Six strictly correlated electrons in a row of three Gaussian dots

On a continuous line, the density ρ is a sum of normalized peaks, with weights 1.5 for exp(−0.5x²), 1.5 for exp(−(x − 3)²) and 3 for exp(−(x − 6)²). Pairs at distance d repel with w = exp(−d/5)/d. V is the least mean repulsion of any plan, a joint distribution of the six positions with density ρ.

Bounds on the repulsion are rounded outwards (lower ones down, upper ones up). Gaps come from the printed numbers.

Let N(x) be the mean number to the left of x. For falling, convex w, Seidl's plan is optimal (Colombo, De Pascale and Di Marino): draw t uniformly from (0, 1), and put the electrons where N(x) = t, t + 1, t + 2, t + 3, t + 4 and t + 5. It keeps the count in every interval as steady as whole numbers allow. Here the electrons' territories meet at x = 0.43, 2.70, 4.40, 5.70 and 6.30.

To bound its energy, cut t into K equal slices. Since w is convex, a pair's mean repulsion in a slice is at least w at its mean distance (Jensen), and at most the chord of w there, drawn across all distances that the positions' ranges allow (w at the least, if they are unbounded). For K = 5, with the chords from unrounded positions:
t | ranges of the positions | mean positions | repulsion ≥ | ≤
0 to 0.2 | −∞ to −1.11, 0.43 to 0.84, 2.70 to 2.94, 4.40 to 4.95, 5.70 to 5.82, 6.30 to 6.44 | −1.61, 0.63, 2.82, 4.71, 5.76, 6.37 | 4.35 | 4.85
0.2 to 0.4 | −1.11 to −0.62, 0.84 to 1.41, 2.94 to 3.18, 4.95 to 5.22, 5.82 to 5.94, 6.44 to 6.60 | −0.850, 1.105, 3.061, 5.092, 5.881, 6.516 | 4.85 | 5.12
0.4 to 0.6 | −0.62 to −0.25, 1.41 to 2.04, 3.18 to 3.44, 5.22 to 5.41, 5.94 to 6.06, 6.60 to 6.79 | −0.433, 1.746, 3.307, 5.315, 6.000, 6.686 | 5.13 | 5.41
0.6 to 0.8 | −0.25 to 0.08, 2.04 to 2.42, 3.44 to 3.78, 5.41 to 5.56, 6.06 to 6.18, 6.79 to 7.06 | −0.08, 2.25, 3.60, 5.48, 6.12, 6.91 | 5.21 | 5.49
0.8 to 1 | 0.08 to 0.43, 2.42 to 2.70, 3.78 to 4.40, 5.56 to 5.70, 6.18 to 6.30, 7.06 to ∞ | 0.254, 2.568, 4.053, 5.629, 6.241, 7.372 | 4.89 | 5.78

Averaging over the slices, with the last upper bound standing for V in gap/V:
K | V ≥ | V ≤ | gap/V | time
1 | 4.72 | no bound | – | 0.02 s
2 | 4.83 | 7.79 | 60% | 0.02 s
5 | 4.886 | 5.330 | 9.0% | 0.05 s
20 | 4.910 | 4.945 | 0.71% | 0.2 s
100 | 4.91214 | 4.91470 | 0.052% | 0.9 s
500 | 4.912304 | 4.912567 | 0.0054% | 4 s

The dual certificate is the Kantorovich potential u, whose slope at x is the leftward force from the other electrons when one is at x. With u(−∞) = 0, uncertified and from unrounded positions:
x | ρ | N(x) | the others | u′ | u
−2 | 0.081 | 0.034 | 0.5, 2.7, 4.5, 5.7, 6.3 | 0.21 | 0.43
−1 | 0.36 | 0.238 | 0.9, 3.0, 5.0, 5.8, 6.5 | 0.35 | 0.71
0 | 0.60 | 0.750 | 2.3, 3.7, 5.5, 6.1, 7.0 | 0.28 | 1.02
1 | 0.38 | 1.266 | −0.9, 3.0, 5.0, 5.9, 6.5 | 0.08 | 1.19
2 | 0.39 | 1.584 | −0.3, 3.4, 5.4, 6.0, 6.8 | 0.46 | 1.44
3 | 0.85 | 2.248 | −1.0, 1.0, 5.0, 5.9, 6.5 | 0.13 | 1.85
4 | 0.34 | 2.889 | 0.2, 2.6, 5.6, 6.2, 7.3 | 0.11 | 1.83
5 | 0.64 | 3.232 | −1.0, 0.9, 3.0, 5.8, 6.5 | 1.55 | 2.51
6 | 1.7 | 4.500 | −0.4, 1.8, 3.3, 5.3, 6.7 | −0.19 | 4.36
7 | 0.62 | 5.764 | 0.0, 2.4, 3.7, 5.5, 6.2 | −1.97 | 2.05

Moving the peaks, with their shapes fixed (K = 200):
centres | V ≥ | V ≤
0, 1.5, 3 | 8.7246 | 8.7258
0, 2.25, 4.5 | 6.09379 | 6.09480
0, 4.5, 9 | 3.98138 | 3.98235
0, 6, 12 | 3.6330 | 3.6343